Magnetization steps of spins 3/2 on a 7-site fragment of the body-centred cubic lattice

All 7 sites have spin s = 3/2. H = Σ J Sᵢ·Sⱼ over 10 bonds:
J = 1 on 1–3, 1–4, 1–5, 1–6, 2–5, 2–6, 3–7, 4–7, 5–7, 6–7
Bound the lowest energy E(S) of each total spin. With M the total Sᶻ, which M are provably the ground state's in H − hM?

Bounds on E(S) are rounded outwards (lower ones down, upper ones up), and the largest ε is rounded up. Gaps, steps and percentages come from the printed numbers.

The polarized state has E(21/2) = 10×2.25 = 22.5. A magnon Σ uᵢS⁻ᵢ lowers this by ε if εuᵢ = Σⱼ J sⱼ(uᵢ − uⱼ). Here Σⱼ J sⱼ is 6 on {1,7}, 3 on {2,3,4} and 4.5 on {5,6}, which leads to ε(ε − 3)(ε − 9/2)(ε − 6)(ε³ − (33/2)ε² + (153/2)ε − 189/2) = 0. The largest ε is the top root of ε³ − (33/2)ε² + (153/2)ε − 189/2, just under 9.4852. With each spin split into 2s spins 1/2, magnons are bosons whose hard cores and SᶻSᶻ repulsion (J > 0) only raise the energy, so E(21/2 − k) ≥ 22.5 − 9.4852k, and ε is the saturation field.

For S = 7/2, split H − (10/3)M into solvable pieces, whose minima add up to a lower bound. S(A) sums the spins on the sites A, and a ⊗ b → c gives the sizes of two spins and of their sum. M′ is a piece's own M:
  (2/3) S₂·S₅ − (4/3)M′ is least at 3/2 ⊗ 3/2 → 1: (2/3)×(−11/4) − (4/3)×1 = −19/6; likewise S₂·S₆
  (1/3) S₁·S(3,4) − (5/6)M′ is least at 3/2 ⊗ 3 → 3/2: (1/3)×(−6) − (5/6)×(3/2) = −13/4; likewise S₇·S(3,4)
  (1/6) S(1,2)·S(5,6) − (1/3)M′ is least at 3 ⊗ 3 → 1: (1/6)×(−11) − (1/3)×1 = −13/6; likewise S(2,7)·S(5,6)
  (1/3) S(1,7)·S(3,4,5) − (5/6)M′ is least at 3 ⊗ 9/2 → 3/2: (1/3)×(−33/2) − (5/6)×(3/2) = −27/4; likewise S(1,7)·S(3,4,6)
  (1/2) S(1,7)·S(5,6) − (1/2)M′ is least at 3 ⊗ 3 → 0: (1/2)×(−12) − (1/2)×0 = −6
Bonds in several pieces get their full J: 3×1/3 = 1 on 1–3; 1/2 + 1/3 + 1/6 = 1 on 1–5; 2/3 + 2×1/6 = 1 on 2–5 (and bonds equivalent by symmetry). The pieces' fields total 3×5/6 + 1/2 + 1/3 = 10/3 on 1, 7; 2×4/3 + 2×1/3 = 10/3 on 2; 4×5/6 = 10/3 on 3, 4; 4/3 + 5/6 + 1/2 + 2×1/3 = 10/3 on 5, 6. The sum is −2×19/6 − 2×13/4 − 2×13/6 − 2×27/4 − 6 = −110/3, so at M = S, E(S) ≥ −110/3 + (10/3)S.

A moment bound minimizes ⟨H⟩ requiring only ⟨O†O⟩ ≥ 0 for spin polynomials O of a given degree (at degree 3, scalars and vectors on connected sites), and that S² acts as S(S+1) in the moments used. From degree 2 it also uses two facts about a sector's lowest state: ⟨[H, Sᵢ·Sⱼ×Sₖ]⟩ = 0, and ⟨[O, [H, O]]⟩ ≥ 0 for O = Σ c Sᵢ·Sⱼ. At S = 7/2 the sizes are 9 (<0.1 s), 75 (<0.1 s) and 273 (0.2 s) moments. Certified bounds on E(S), with the pieces retuned for each S:
S | multiplets | magnons ≥ | pieces ≥ | degree 1 ≥ | degree 2 ≥ | degree 3 ≥ | trial ≤
19/2 | 6 | 13.014 | 12.500 | 0.277 | 13.003 | 13.014 | 13.015
17/2 | 21 | 3.529 | 3.500 | −7.842 | 4.523 | 4.545 | 4.546
15/2 | 56 | −5.956 | −4.500 | −14.943 | −2.941 | −2.907 | −2.905
13/2 | 119 | −15.441 | −11.000 | −21.032 | −9.386 | −9.338 | −9.336
11/2 | 210 | −24.926 | −16.900 | −26.124 | −14.808 | −14.745 | −14.742
9/2 | 315 | −34.412 | −21.300 | −30.253 | −19.206 | −19.125 | −19.121
7/2 | 400 | −43.897 | −25.000 | −33.475 | −22.560 | −22.491 | −22.487
5/2 | 426 | −53.382 | −27.000 | −35.864 | −24.971 | −24.931 | −24.929
3/2 | 364 | −62.867 | −27.000 | −37.501 | −26.563 | −26.559 | −26.558
1/2 | 210 | −72.352 | −27.000 | −33.355 | −23.633 | −23.629 | −23.628

Relative to the spectrum's width, about 22.5 + 26.558 = 49.058, the worst gaps to the trial energies are 99.3% for magnons (at S = 1/2), 6.9% for pieces (at S = 1/2), 26% for degree 1 (at S = 19/2), 0.17% for degree 2 (at S = 9/2) and 0.0082% for degree 3.

M = S is lowest wherever its trial energy − hS is below the lower bound − hS′ of every other spin S′. That proves these steps below saturation:
  M = 3/2 between h = 0 and −24.931 + 26.558 = 1.627
  M = 5/2 between h = −24.929 + 26.559 = 1.63 and −22.491 + 24.929 = 2.438
  M = 7/2 between h = −22.487 + 24.931 = 2.444 and −19.125 + 22.487 = 3.362
  M = 9/2 between h = −19.121 + 22.491 = 3.37 and −14.745 + 19.121 = 4.376
  M = 11/2 between h = −14.742 + 19.125 = 4.383 and −9.338 + 14.742 = 5.404
  M = 13/2 between h = −9.336 + 14.745 = 5.409 and −2.907 + 9.336 = 6.429
  M = 15/2 between h = −2.905 + 9.338 = 6.433 and 4.545 + 2.905 = 7.45
  M = 17/2 between h = 4.546 + 2.907 = 7.453 and 13.014 − 4.546 = 8.468
  M = 19/2 between h = 13.015 − 4.545 = 8.47 and 22.5 − 13.015 = 9.485
The widest of these, at 1/7 of the full M, spans 17% of the saturation field. With the upper and lower bounds swapped, the same test shows that S = 1/2 is never lowest at any h ≥ 0. The graph is bipartite, so Lieb–Mattis gives S = 3/2 at h = 0 without any numerics.